Is there a bond in the 2pσ state of an electron and the charges 0.8 and 0.6?

An electron in ℝ³ has H = −½Δ − 0.8/r_A − 0.6/r_B in atomic units, with A and B fixed R apart. In ξ = (r_A+r_B)/R and η = (r_B−r_A)/R, the level that becomes 2p in the united atom, 2pσ, has axial angular momentum m = 0, no node in ξ and one node in η. With its energy E(R), does W = E + 0.48/R have a well, or dip under its limit at infinite R?

Bounds are rounded outwards (lower ones down, upper ones up), with the well's depth rounded down and distances after "good to" up. The percentage comes from the printed numbers.

1sσ and 2pσ never cross, so at large R they end at −8/25 (n = 1 on A) and −9/50 (n = 1 on B), 2pσ with parabolic numbers n₁ = 0, n₂ = 0. There W ≈ −9/50 − 8/(25R) (uncertified), which attracts at long range through the charges 0.8 and −0.4 of the fragments.

With E = −2p²/R², 2r_Ar_B(H−E) is the sum of X = −∂(ξ²−1)∂ + p²(ξ²−1) − 1.4Rξ on ξ > 1 and Y = −∂(1−η²)∂ + p²(1−η²) − 0.2Rη on |η| < 1. X's lowest eigenvalue α and Y's second β grow with p and cancel at the level, so 2pσ lies above a trial energy exactly when α + β > 0 there. On Laguerre and Legendre series, X and Y are diagonal plus a sum of squares. Dropping the squares beyond a cut gives exact floors under α and β, and zeroing the coefficients beyond it gives ceilings.
An uncertified scan of the curve suggests three distances, and their energies the trial value W = −0.225, where p² = 0.24R + 0.1125R²:
R = 4, p² ≈ 2.7600: α ≥ −3.1 and β ≥ 3.2, so α + β ≥ 0.1.
R = 6, p² ≈ 5.4900: α ≤ −4.57 and β ≤ 4.51, so α + β ≤ −0.06.
R = 8, p² ≈ 9.1200: α ≥ −6.08 and β ≥ 6.16, so α + β ≥ 0.08.
So W is under −0.225 at 6 but above it at 4 and 8, and has a minimum between. Shorter cuts at N Laguerre and L Legendre terms show how many that takes:
N | L | W(4) ≥ | W(6) ≤ | W(8) ≥ | well? | time
2 | 3 | −0.2960 | −0.2212 | −0.3635 | undecided | 7 ms
2 | 5 | −0.2098 | −0.2285 | −0.2247 | yes | 7 ms
2 | 7 | −0.2095 | −0.2285 | −0.2214 | yes | 9 ms

Closer triples narrow it. W(5.8) is at least 0.00016 under W(5.6) and 8.7×10⁻⁵ under W(6). W(5.82) is at least 1.9×10⁻⁶ under W(5.8) and 5.6×10⁻⁷ under W(5.84). W(5.826) is at least 5.2×10⁻⁹ under W(5.824) and 1.9×10⁻⁸ under W(5.828). So a minimum lies within 0.002 of 5.826, where W ≤ −0.2286.

Here are more enclosures along 2pσ. The kinetic energy T, and W's slope, which the virial theorem gives as −(W+T)/R from unrounded values, are uncertified.
R | E | W + 9/50 | T | slope
3.5 | [−0.3287, −0.3286] | [−0.0116, −0.0114] | 0.348 | −0.045
4.7 | [−0.3251, −0.3250] | [−0.0430, −0.0428] | 0.280 | −0.012
5.8 | [−0.3115, −0.3114] | [−0.0488, −0.0486] | 0.230 | −0.0002
7.3 | [−0.2903, −0.2902] | [−0.0446, −0.0444] | 0.193 | 0.0043
9.3 | [−0.2674, −0.2673] | [−0.0358, −0.0356] | 0.179 | 0.0040
15 | [−0.2336, −0.2335] | [−0.0216, −0.0215] | 0.179 | 0.0015
20 | [−0.2201, −0.2200] | [−0.0161, −0.0160] | 0.180 | 0.00082

To cover the gaps between these points, note that the product RE falls as R grows, with slope −T. So a floor under E at R keeps W ≥ −0.27 inwards as far as (RE + 0.48)/(−0.27):
E(20) ≥ −0.221 gives RW ≥ −3.94, good to 14.6.
E(14.6) ≥ −0.236 gives RW ≥ −2.9656, good to 11.
E(11) ≥ −0.254 gives RW ≥ −2.314, good to 8.6.
E(8.6) ≥ −0.275 gives RW ≥ −1.885, good to 7.
E(7) ≥ −0.295 gives RW ≥ −1.585, good to 5.9.
E(5.9) ≥ −0.311 gives RW ≥ −1.3549, good to 5.02.
E(5.02) ≥ −0.322 gives RW ≥ −1.13644, good to 4.21.
E(4.21) ≥ −0.329 gives RW ≥ −0.90509, good to 3.36.
E(3.36) ≥ −0.328 gives RW ≥ −0.62208, good to 2.4.
E(2.4) ≥ −0.311 gives RW ≥ −0.2664, good to 1.
E(1) ≥ −0.261 gives RW ≥ 0.219, good to 0.
That is 11 steps. W ≥ −0.237 takes 26 steps (0.2 s). W ≥ −0.23 takes 66 steps (0.5 s).

So the least W for R ≤ 20 is in [−0.23, −0.2286], a gap of 2.9% of the depth 0.0486 that comes next. 2pσ is bound by at least 0.0486 hartree (1.3 eV) against −9/50. Multiplying both charges by t, at R/t, multiplies E by t² and the repulsion by t³, so it stays bound for t < 1 + 0.0486×5.826/0.48, which is at least 1.58.